N-representability conditions beyond T1 and T2: H₆²⁺ as a regular octahedron with edges of 1.60 Å

H₆²⁺, as a regular octahedron (1 opposite 3, 2 opposite 4) with edges of 1.60 Å. We keep all 4 electrons, in 6 atom-centred combinations of RHF/cc-pVDZ orbitals. They are 1 = s(H1), 2 = s(H2), 3 = s(H3), 4 = s(H4), 5 = s(H5), 6 = s(H6).

H = Σ h_pq E_pq + ½ Σ (pq|rs)(E_pq E_rs − δ_qr E_ps), where E_pq = a_p†a_q + b_p†b_q, and a and b annihilate up and down electrons. Our bounds are for this finite model, defined by these rounded integrals, with h_pq = h_qp, (pq|rs) = (qp|rs) = (rs|pq) and all others zero. Repulsion integrals under 3 were replaced by their mean field. All energies are in millihartree.
h11 = −1960, h22 = −1960, h33 = −1960, h44 = −1960, h55 = −1960, h66 = −1960, h12 = −98, h13 = 6, h14 = −96, h15 = −96, h16 = −98, h23 = −96, h24 = 6, h25 = −96, h26 = −98, h34 = −98, h35 = −98, h36 = −96, h45 = −98, h46 = −96, h56 = 6
(11|11) = 733, (11|22) = 320, (11|33) = 228, (11|44) = 312, (11|55) = 312, (11|66) = 320, (22|22) = 733, (22|33) = 312, (22|44) = 228, (22|55) = 312, (22|66) = 320, (33|33) = 733, (33|44) = 320, (33|55) = 320, (33|66) = 312, (44|44) = 733, (44|55) = 320, (44|66) = 312, (55|55) = 733, (55|66) = 228, (66|66) = 733
(12|12) = 5, (14|14) = 4, (15|15) = 4, (16|16) = 5, (23|23) = 4, (25|25) = 4, (26|26) = 5, (34|34) = 5, (35|35) = 5, (36|36) = 4, (45|45) = 5, (46|46) = 4
(11|13) = 10, (11|14) = 3, (11|15) = 3, (11|24) = 3, (11|25) = 6, (11|26) = 10, (11|45) = 6, (11|46) = 6, (11|56) = 3, (22|13) = 3, (22|15) = 6, (22|16) = 10, (22|23) = 3, (22|24) = 10, (22|25) = 3, (22|35) = 6, (22|36) = 6, (22|56) = 3, (33|13) = 10, (33|23) = 3, (33|24) = 3, (33|25) = 6, (33|26) = 6, (33|36) = 3, (33|45) = 10, (33|46) = 6, (33|56) = 3, (44|13) = 3, (44|14) = 3, (44|15) = 6, (44|16) = 6, (44|24) = 10, (44|35) = 10, (44|36) = 6, (44|46) = 3, (44|56) = 3, (55|12) = 6, (55|13) = 3, (55|14) = 6, (55|15) = 3, (55|23) = 6, (55|24) = 3, (55|25) = 3, (55|34) = 10, (55|56) = 10, (66|12) = 10, (66|13) = 3, (66|14) = 6, (66|23) = 6, (66|24) = 3, (66|34) = 6, (66|36) = 3, (66|46) = 3, (66|56) = 10

We want a narrow window on the energy E of the lowest singlet. What should we reach for if even the three-index conditions T1 and T2 aren't enough? The variational 2-RDM (two-electron reduced density matrix) lower bound, or bootstrap, is a semidefinite program. Its unknowns are the one- and two-body moments (expectation values), and it minimizes ⟨H⟩ under conditions that the true state meets. The moments that it finds, the minimizer, need not be those of any state. They can be taken real, and averaged over spin rotations. We start with the sum rules ⟨N⟩ = 4, ⟨E_pq N⟩ = 4⟨E_pq⟩ and ⟨S²⟩ = 0, and with ⟨O†O⟩ ≥ 0 for every O that removes two electrons (the P condition), adds two (Q) or moves one (G). Once we have added the three-index conditions, we set a target for the gap. At each step we try several further conditions, and keep the cheapest that meets the target, or else the cheapest that gains at least three quarters as much as the best.

For orbital 1, say, n1 = E11, q1 = n1 − 1, and S1 is its spin. A configuration lists the number of electrons in each orbital. The upper bound comes from a trial state, here the lowest singlet eigenvector, at −6627.617. Its main configurations, with their weights rounded down, are 111100 9.5%, 101011 9.5%, 010111 9.5%, 111010 7.8%, 110110 7.8%, 101101 7.8%. Numbers are computed in floating point unless they are called proved. Proved bounds are rounded outwards. Unproved energies and gains can be off by 1 in their last digit, as we round them so that they add up. Working uses the printed numbers, an expectation value given without working uses the unrounded moments, and a 0 may be a small number rounded.

P, Q and G give −6646.294, which leaves a gap of 18.677. We show a few of the moments, rounded, in units of 10⁻³. We mostly pick ones that differ a lot from the trial state's.
moment | meaning | trial state | minimizer
S1·S4 | spin correlation of s(H1) and s(H4) | −65 | −101
S1·S5 | spin correlation of s(H1) and s(H5) | −65 | −101
S2·S3 | spin correlation of s(H2) and s(H3) | −65 | −101
S2·S5 | spin correlation of s(H2) and s(H5) | −65 | −101
S3·S6 | spin correlation of s(H3) and s(H6) | −65 | −101
E41 | an electron from s(H1) to s(H4) | 116 | 242
E51 | an electron from s(H1) to s(H5) | 116 | 242
Against the trial state, the minimizer changes the terms of H that move no electrons by −29.19. Among the others, it saves most on moving an electron from s(H1) to s(H4) (−21.48), then an electron from s(H1) to s(H5) (−21.48), then an electron from s(H2) to s(H3) (−21.48).

Erdahl's T1 condition is ⟨O†O + OO†⟩ ≥ 0 for any sum O of products of three annihilators. The three-body terms cancel. T2 is like T1, but for products of a creator followed by two annihilators. The negative eigenvalues of the whole T1 matrix, over spin orbitals, add up to −40 in those units, with most weight on products of the orbitals 126 (4%), 345 (4%), 112 (3%) and 116 (3%). Those of T2 add up to −637, led by 1†13 (1%), 2†24 (1%), 3†13 (1%) and 4†24 (1%).

T2′ extends T2 by letting each of its two squares add its own single annihilators, on any of the same orbitals, to O.
Adding all of T1, which costs 2695, leaves 17.866. Adding all of T2′ as well, which costs 30201, leaves 1.233.

Step 1. Together they give −6628.850, which leaves a gap of 1.233. We set a target of 0.05. The unit is now 10⁻⁴.
moment | meaning | trial state | minimizer
S1·S4 | spin correlation of s(H1) and s(H4) | −646 | −695
S1·S5 | spin correlation of s(H1) and s(H5) | −646 | −695
S2·S3 | spin correlation of s(H2) and s(H3) | −646 | −695
E41 | an electron from s(H1) to s(H4) | 1156 | 1344
E51 | an electron from s(H1) to s(H5) | 1156 | 1344
Against the trial state, the minimizer changes the terms of H that move no electrons by −3.08. Among the others, it saves most on moving an electron from s(H1) to s(H4) (−3.20), then an electron from s(H1) to s(H5) (−3.20), then an electron from s(H2) to s(H3) (−3.20).

We can ask that a few orbitals have a positive reduced density matrix, with only the electron numbers and spins that the other orbitals can complete. Its higher moments are new unknowns, shared with any other condition on those orbitals.
A condition's cost is its number of Lagrange multipliers: one for an equation or inequality, and r(r + 1)/2 for each spin block with r rows, which makes 2034 for P, Q and G. Its least eigenvalue is that of its matrix at the current minimizer, in the moments' units, with a row for each distinct product of operators. Its gain is the rise in the bound when we add it and solve again. A density matrix has a row for each allowed state. Higher moments are chosen to make the least eigenvalue as large as possible, even where kept conditions share them.
To search for good orbitals for a type and size of condition, we find its least eigenvalue on up to 20 sets, and try those where it is lowest.
condition | cost | least eigenvalue | gain
density matrix of {2,3,4} | 91 | 0.12 | 0.000
density matrix of {1,2,3,4} | 507 | −1.5 | 0.241
density matrix of {1,3,5,6} | 507 | −1.5 | 0.241
density matrix of {2,4,5,6} | 507 | −1.5 | 0.241
density matrices of all triples | 1820 | −0.03 | 0.000
We keep the density matrix of {1,2,3,4}, and the gap falls to 0.992.

Step 2.
moment | meaning | trial state | minimizer
q5 | excess electrons in s(H5) | −3333 | −3519
S1·S4 | spin correlation of s(H1) and s(H4) | −646 | −805
S2·S3 | spin correlation of s(H2) and s(H3) | −646 | −805
E32 | an electron from s(H2) to s(H3) | 1156 | 1406
E41 | an electron from s(H1) to s(H4) | 1156 | 1406

The Brillouin conditions are ⟨[H, E_pq]⟩ = 0, which holds in any eigenstate.
condition | cost | least eigenvalue | gain
Brillouin conditions | 15 | – | 0.001
density matrix of {3,5,6} | 91 | 0.20 | 0.000
density matrix of {1,2,5,6} | 507 | −0.96 | 0.072
density matrix of {1,3,5,6} | 507 | −1.2 | 0.185
density matrix of {2,4,5,6} | 507 | −1.2 | 0.185
We keep the density matrix of {1,3,5,6}, and the gap falls to 0.807.

Step 3.
moment | meaning | trial state | minimizer
S1·S4 | spin correlation of s(H1) and s(H4) | −646 | −720
S1·S5 | spin correlation of s(H1) and s(H5) | −646 | −720
S2·S3 | spin correlation of s(H2) and s(H3) | −646 | −720
E41 | an electron from s(H1) to s(H4) | 1156 | 1333
E51 | an electron from s(H1) to s(H5) | 1156 | 1333

condition | cost | least eigenvalue | gain
density matrix of {2,5,6} | 91 | 0.33 | 0.011
density matrix of {1,2,4,6} | 507 | −0.47 | 0.062
density matrix of {1,2,5,6} | 507 | −0.47 | 0.062
density matrix of {2,4,5,6} | 507 | −1.0 | 0.159
We keep the density matrix of {2,4,5,6}, and the gap falls to 0.648.

Step 4.
moment | meaning | trial state | minimizer
S1·S4 | spin correlation of s(H1) and s(H4) | −646 | −665
S1·S5 | spin correlation of s(H1) and s(H5) | −646 | −665
S2·S3 | spin correlation of s(H2) and s(H3) | −646 | −665
E41 | an electron from s(H1) to s(H4) | 1156 | 1249
E51 | an electron from s(H1) to s(H5) | 1156 | 1249
Against the trial state, the minimizer changes the terms of H that move no electrons by −1.44. Among the others, it saves most on moving an electron from s(H1) to s(H4) (−1.58), then an electron from s(H1) to s(H5) (−1.58), then an electron from s(H2) to s(H3) (−1.58).

condition | cost | least eigenvalue | gain
density matrix of {1,2,5} | 91 | 2.1 | 0.000
density matrix of {1,2,3,5} | 507 | −0.13 | 0.041
density matrix of {1,2,4,5} | 507 | −0.13 | 0.041
density matrix of {1,2,4,6} | 507 | 0.01 | 0.060
density matrix of {1,4,5,6} | 507 | −0.13 | 0.041
We keep the density matrix of {1,2,4,6}, and the gap falls to 0.588.

We stop here, at our limit of four steps.

These four additions cost 2028, and fall short of the target. Leaving out each addition in turn would lose 0.157, 0.158, 0.157 and 0.060. With our additions but without T2′, the gap would be 11.717.

For the conditions that we kept, the Lagrange multipliers write H as a constant plus terms with nonnegative expectation values (a sum-of-squares certificate, too long to print). Rounding them and the trial state, checking in exact arithmetic and rounding the result outwards proves −6628.205 ≤ E ≤ −6627.616.
Evaluating the certificate in the trial state shows where the remaining gap is, rounded so as to add up: 0.017 in P, 0.457 in all of T2′, 0.035 in the density matrix of {1,2,3,4}, 0.034 in the density matrix of {1,3,5,6}, 0.035 in the density matrix of {2,4,5,6} and 0.010 in the density matrix of {1,2,4,6}. The other conditions have under 0.001 each.